Do the charges −1, −0.95 and 1.2 bind at masses 1, 0.9 and ∞?

In the 3D continuum (ħ = 1), three particles with masses 1, 0.9 and ∞ and charges −1, −0.95 and 1.2 have
H = p₁²/2 + 5p₂²/9 + 0.95/r₁₂ − 1.2/r₁₃ − 1.14/r₂₃.
E is the bottom of the spectrum, with particle 3 fixed.

Final and intermediate bounds are rounded outwards (lower ones down, upper ones up), with their coefficients rounded in the safe direction. Percentages come from the printed numbers.

1. The threshold. The atom 13 has reduced mass 1 and energy −0.72 and the atom 23 has reduced mass 0.9 and energy −0.58482, so binding means E < −0.72. Far away, particle 2 feels −0.19/r, which guarantees some binding but not how much.

2. One exponential. Any state's mean energy bounds E from above. Put r₁₂ = x + y, r₁₃ = x + z, r₂₃ = y + z, with volume r₁₂r₁₃r₂₃ dx dy dz. For the weight exp(−αx − βy − γz), let Π = αβγ. In units of 1/Π³, the overlap (the integral of 1) is 2(α + β + γ)(αβ + αγ + βγ) − 4Π, and the integral of 1/r₁₂ is 2α²β² + (α + β + γ)Π. By parts, ψ = e^(−F) has ⟨p²⟩ = ⟨∇²F⟩/2. Between two exponentials with exponents a, b and a′, b′ at a particle, its p² gives (a + b)(a′ + b′) − (ab′ + a′b)(1 − cos θ), with θ the angle there, and the integral of 1 − cos θ₁ is 4α²(β + γ). Take ψ = exp(r₁₂/2 − 3r₁₃ − 2r₂₃).
ψ² has (α, β, γ) = (5, 3, 10), Π = 150 and overlap 2·18·95 − 4·150 = 2820. 1/r₁₂ gives 2·15² + 2700 = 3150, 1/r₁₃ gives 2·50² + 2700 = 7700 and 1/r₂₃ gives 2·30² + 2700 = 4500.
Then p₁² gives −(1/2)·3150 + 3·7700 = 21525 and p₂² gives −(1/2)·3150 + 2·4500 = 7425. The kinetic energy is (1/2)·21525 + (5/9)·7425 = 29775/2 and the net attraction is −0.95·3150 + 1.2·7700 + 1.14·4500 = 22755/2.
Multiplying the exponents by λ gives ⟨H⟩ ≤ 5.2793λ² − 4.0345λ. At λ ≈ 0.3821, E ≤ −4.0345²/(4·5.2793) ≤ −0.7708. That is 7.1% below −0.72.

3. Two exponentials. Take ψ = φ + 2χ/3, with φ = exp(2r₁₂ − 6r₁₃ − 7r₂₃) and χ = exp(−7r₁₃ − 2r₂₃).
φ² has (α, β, γ) = (8, 10, 26), Π = 2080 and overlap 2·44·548 − 4·2080 = 39904. 1/r₁₂ gives 2·80² + 91520 = 104320, 1/r₁₃ gives 2·208² + 91520 = 178048 and 1/r₂₃ gives 2·260² + 91520 = 226720.
Then p₁² gives −2·104320 + 6·178048 = 859648 and p₂² gives −2·104320 + 7·226720 = 1378400. The kinetic energy is (1/2)·859648 + (5/9)·1378400 = 10760416/9 and the net attraction is −0.95·104320 + 1.2·178048 + 1.14·226720 = 373014.4.
φχ has (α, β, γ) = (11, 7, 22), Π = 1694 and overlap 2·40·473 − 4·1694 = 31064. 1/r₁₂ gives 2·77² + 67760 = 79618, 1/r₁₃ gives 2·242² + 67760 = 184888 and 1/r₂₃ gives 2·154² + 67760 = 115192. The three 1 − cos θ give 14036, 6468 and 34848.
Then p₁² gives 28·31064 + 14·14036 = 1066296 and p₂² gives 10·31064 + 4·6468 = 336512. The kinetic energy is (1/2)·1066296 + (5/9)·336512 = 6480892/9 and the net attraction is −0.95·79618 + 1.2·184888 + 1.14·115192 = 277547.38.
χ² has (α, β, γ) = (14, 4, 18), Π = 1008 and overlap 2·36·380 − 4·1008 = 23328. 1/r₁₂ gives 2·56² + 36288 = 42560, 1/r₁₃ gives 2·252² + 36288 = 163296 and 1/r₂₃ gives 2·72² + 36288 = 46656.
Then p₁² gives 7·163296 = 1143072 and p₂² gives 2·46656 = 93312. The kinetic energy is (1/2)·1143072 + (5/9)·93312 = 623376 and the net attraction is −0.95·42560 + 1.2·163296 + 1.14·46656 = 208711.04.
Relative to φ², the other two have the weights (4/3)·(1040/847)³ ≈ 2.468246 and (4/9)·(130/63)³ ≈ 3.905044. The sums are about 207674.5 for the norm, 5407294 for the kinetic energy and 1873095 for the attraction.
Multiplying the exponents by λ gives ⟨H⟩ ≤ 26.038λ² − 9.0193λ. At λ ≈ 0.1732, E ≤ −9.0193²/(4·26.038) ≤ −0.7810.

4. Bazley's lower bound. Without 0.95/r₁₂ the ground state is exp(−1.2r₁₃ − 1.026r₂₃), at −0.72 − 0.58482 = −1.30482, and the next level is 0.438615 higher. The bare ground state has ⟨r₁₂⟩ = 3/2.4 + 3/2.052 − (3·1.2² + 7·1.2·1.026 + 3·1.026²)/(2·2.226³) ≤ 1.983, so by Cauchy–Schwarz 0.95/r₁₂ is at least 0.95/1.983 times its projector. That lifts this one state and leaves the next level where it is.
E ≥ −1.30482 + min(0.95/1.983, 0.438615) ≥ −0.8663.

Result: −0.8663 ≤ E ≤ −0.7810. The system is bound by at least 0.7810 − 0.72 = 0.061, or about 8.5% of the atom's binding energy. A large basis gives −0.7850 (uncertified), so the proof finds about 94% of the binding.
Step 3's state has ⟨1/r₁₂⟩ ≤ 0.390, ⟨1/r₁₃⟩ ≈ 1.06 and ⟨1/r₂₃⟩ ≈ 0.578. So it stays below −0.72 while the coefficient of 1/r₁₂ is under 0.95 + 0.061/0.390 ≥ 1.10.

Second case. Three particles with masses 1, 0.9 and ∞ and charges −1, −1.05 and 1.2 have
H = p₁²/2 + 5p₂²/9 + 1.05/r₁₂ − 1.2/r₁₃ − 1.26/r₂₃.

1. The threshold. The atom 13 has reduced mass 1 and energy −0.72 and the atom 23 has reduced mass 0.9 and energy −0.71442, so binding means E < −0.72. Far away, particle 2 feels −0.21/r, which guarantees some binding but not how much.

2. One exponential. Take ψ = exp(r₁₂ − 9r₁₃/2 − 4r₂₃).
ψ² has (α, β, γ) = (7, 6, 17), Π = 714 and overlap 2·30·263 − 4·714 = 12924. 1/r₁₂ gives 2·42² + 21420 = 24948, 1/r₁₃ gives 2·119² + 21420 = 49742 and 1/r₂₃ gives 2·102² + 21420 = 42228.
Then p₁² gives −24948 + (9/2)·49742 = 198891 and p₂² gives −24948 + 4·42228 = 143964. The kinetic energy is (1/2)·198891 + (5/9)·143964 = 358851/2 and the net attraction is −1.05·24948 + 1.2·49742 + 1.26·42228 = 86702.28.
Multiplying the exponents by λ gives ⟨H⟩ ≤ 13.884λ² − 6.7086λ. At λ ≈ 0.2416, E ≤ −6.7086²/(4·13.884) ≤ −0.8103. That is 12.5% below −0.72.

3. Two exponentials. Take ψ = φ + 0.8χ, with φ = exp(r₁₂ − 7r₁₃ − 4r₂₃) and χ = exp(r₁₂ − 4r₁₃ − 7r₂₃).
φ² has (α, β, γ) = (12, 6, 22), Π = 1584 and overlap 2·40·468 − 4·1584 = 31104. 1/r₁₂ gives 2·72² + 63360 = 73728, 1/r₁₃ gives 2·264² + 63360 = 202752 and 1/r₂₃ gives 2·132² + 63360 = 98208.
Then p₁² gives −73728 + 7·202752 = 1345536 and p₂² gives −73728 + 4·98208 = 319104. The kinetic energy is (1/2)·1345536 + (5/9)·319104 = 850048 and the net attraction is −1.05·73728 + 1.2·202752 + 1.26·98208 = 289630.08.
φχ has (α, β, γ) = (9, 9, 22), Π = 1782 and overlap 2·40·477 − 4·1782 = 31032. 1/r₁₂ gives 2·81² + 71280 = 84402, 1/r₁₃ gives 2·198² + 71280 = 149688 and 1/r₂₃ gives 2·198² + 71280 = 149688. The three 1 − cos θ give 10044, 10044 and 34848.
Then p₁² gives 18·31032 + 11·10044 = 669060 and p₂² gives 18·31032 + 11·10044 = 669060. The kinetic energy is (1/2)·669060 + (5/9)·669060 = 706230 and the net attraction is −1.05·84402 + 1.2·149688 + 1.26·149688 = 279610.38.
χ² has (α, β, γ) = (6, 12, 22), Π = 1584 and overlap 2·40·468 − 4·1584 = 31104. 1/r₁₂ gives 2·72² + 63360 = 73728, 1/r₁₃ gives 2·132² + 63360 = 98208 and 1/r₂₃ gives 2·264² + 63360 = 202752.
Then p₁² gives −73728 + 4·98208 = 319104 and p₂² gives −73728 + 7·202752 = 1345536. The kinetic energy is (1/2)·319104 + (5/9)·1345536 = 907072 and the net attraction is −1.05·73728 + 1.2·98208 + 1.26·202752 = 295902.72.
Relative to φ², the other two have the weights 1.6·(8/9)³ ≈ 1.123731 and 0.64·1³ = 0.64. The sums are about 85882.2 for the norm, 2224190 for the kinetic energy and 793215 for the attraction.
Multiplying the exponents by λ gives ⟨H⟩ ≤ 25.899λ² − 9.2360λ. At λ ≈ 0.1783, E ≤ −9.2360²/(4·25.899) ≤ −0.8234.

4. Bazley's lower bound. Without 1.05/r₁₂ the ground state is exp(−1.2r₁₃ − 1.134r₂₃), at −0.72 − 0.71442 = −1.43442, and the next level is 0.535815 higher. The bare ground state has ⟨r₁₂⟩ = 3/2.4 + 3/2.268 − (3·1.2² + 7·1.2·1.134 + 3·1.134²)/(2·2.334³) ≤ 1.877, so by Cauchy–Schwarz 1.05/r₁₂ is at least 1.05/1.877 times its projector.
E ≥ −1.43442 + min(1.05/1.877, 0.535815) ≥ −0.8987.

Result: −0.8987 ≤ E ≤ −0.8234. The system is bound by at least 0.8234 − 0.72 = 0.1034, or about 14.4% of the atom's binding energy. A large basis gives −0.8286 (uncertified), so the proof finds about 95% of the binding.
Step 3's state has ⟨1/r₁₂⟩ ≤ 0.448, ⟨1/r₁₃⟩ ≈ 0.901 and ⟨1/r₂₃⟩ ≈ 0.823. So it stays below −0.72 while the coefficient of 1/r₁₂ is under 1.05 + 0.1034/0.448 ≥ 1.28.